Quantum free energy of a tilted double well at T = 1

With ħ and Boltzmann's constant 1, H = p²/2 + V on the whole line, and V = (1/4)x⁴ − 2x² + (1/4)x. Bound F = −T ln Z, where Z = tr e^(−H/T).

Bounds are rounded outwards (lower ones down, upper ones up), and the gaps between them come from the printed numbers, unless stated otherwise.

Take a Gaussian state centred at −47/25 with variances 1/5 in x and 8/5 in p. By Wick, ⟨x⁴⟩ ≈ 16.85326 and ⟨x²⟩ ≈ 3.7344, so ⟨H⟩ ≈ 0.80000 + 4.21332 − 7.46880 − 0.47000 ≈ −2.92548. The variances' product is (n + ½)² = 8/25, and that Bose occupation n gives the entropy S = (n + 1)ln(n + 1) − n ln n ≈ 0.24665. Any state has ⟨H⟩ − TS ≥ F (Gibbs–Bogoliubov), so F ≤ −3.1721.

Oscillator states |n⟩ of frequency 8/3 about −11/6 have ⟨H⟩ ≈ 0.0527344n² + 2.52669n − 3.09294, whose lowest values are −3.093, −0.514, 2.171, 4.962, 7.858. By Peierls's inequality their Boltzmann factors sum to at most Z, so all those with n ≤ 39 together give F ≤ −3.1711.

From below, V = (1/6)x² + (1/4)x − 169/36 + P with P = (1/4)(x² − 13/3)² ≥ 0. Dropping P lowers every level, and leaves a harmonic well with floor −1379/288 at −3/4 and ω² = 1/3. The floor plus T ln(2 sinh(ω/2T)), about −4.7882 − 0.5355, gives F ≥ −5.3237.

Golden–Thompson, tr e^(A+B) ≤ tr e^A e^B, puts F above its classical value: Z ≤ √(T/2π) ∫e^(−V/T). The first factor is 0.39894, and interval arithmetic puts the integral at most 115.64, so F ≥ −3.8316. Keeping ω²(x + 1)²/2 with the kinetic energy, for ω = 1/2, Mehler's kernel gives Z ≤ √(ω/(2π sinh(ω/T))) ∫exp((κ(x + 1)² − V)/T) with κ = ω²/2 − Tω tanh(ω/2T) ≈ 0.002541. The first factor is 0.39078, and with κ unrounded the integral is at most 116.535, so F ≥ −3.8186.

Jensen's inequality for paths about their centroid (Feynman–Hibbs) smears V with variance 1/(12T) = 1/12 into (1/4)x⁴ − (15/8)x² + (1/4)x − 31/192. The same formula then bounds Z from below, with an integral of at least 86.688, so F ≤ −3.5433. Binding paths to their centroid with frequency ω = 5/2 (Feynman–Kleinert) cuts the variance to v = (T/ω²)(u coth u − 1) ≈ 0.07577, where u = ω/2T, and adds T ln(sinh u/u) − ω²v/2 ≈ 0.01128. The potential is then about 0.25x⁴ − 1.886x² + 0.25x − 0.1360. Unrounded, it gives an integral of at least 87.90, so F ≤ −3.5572.

Another split, picked for its gap in a larger basis, is V = (3/2)x² + (1/4)x − 49/4 + P with P = (1/4)(x² − 7)². Now keep P, and let Π project on the harmonic well's lowest states. The levels of ΠHΠ bound F from above. Replacing P by the smaller PΠ(ΠPΠ)⁻¹ΠP (Bazley–Fox) bounds it from below, and changes only finitely many harmonic levels, so the rest sum exactly. Gaps are relative to the estimated mean energy above V's minimum, Δ ≈ 1.91.
states | F ≥ | F ≤ | gap/Δ | time
2 | −8.210 | −0.860 | 385% | <0.01 s
4 | −5.300 | −2.406 | 152% | <0.01 s
6 | −3.786 | −3.306 | 25% | <0.01 s
8 | −3.574 | −3.539 | 1.8% | <0.01 s
12 | −3.5632 | −3.5614 | 0.094% | <0.01 s
16 | −3.562785 | −3.562705 | 0.0042% | <0.01 s
24 | −3.5627667 | −3.5627664 | 1.6×10⁻⁵% | <0.01 s
With 8 states the first levels lie in [−3.13, −3.11], [−2.21, −2.18], [−0.77, −0.65], [−0.04, 0.06], [0.92, 1.59]. With the first split, 12 states would leave an unrounded gap of 6.5% of Δ. That split's harmonic bound beats the first row's lower bound.

These are the bounds on F over a range of temperatures, with each simple method's parameters chosen anew.
T | harmonic: F ≥ | classical: F ≥ | Mehler: F ≥ | 24 states | Gaussian: F ≤ | Peierls: F ≤ | Hibbs: F ≤ | Kleinert: F ≤
4 | −11.817 | −8.616 | −8.604 | [−8.554, −8.552] | −7.147 | −7.750 | −8.552 | −8.552
2 | −7.195 | −4.983 | −4.972 | [−4.857, −4.856] | −3.734 | −4.007 | −4.853 | −4.855
1 | −5.324 | −3.832 | −3.819 | [−3.563, −3.562] | −3.172 | −3.171 | −3.543 | −3.557
1/2 | −4.606 | −3.706 | −3.683 | [−3.201, −3.200] | −3.105 | −3.105 | −3.093 | −3.188
1/4 | −4.378 | −3.900 | −3.848 | [−3.129, −3.128] | −3.103 | −3.104 | −2.705 | −3.112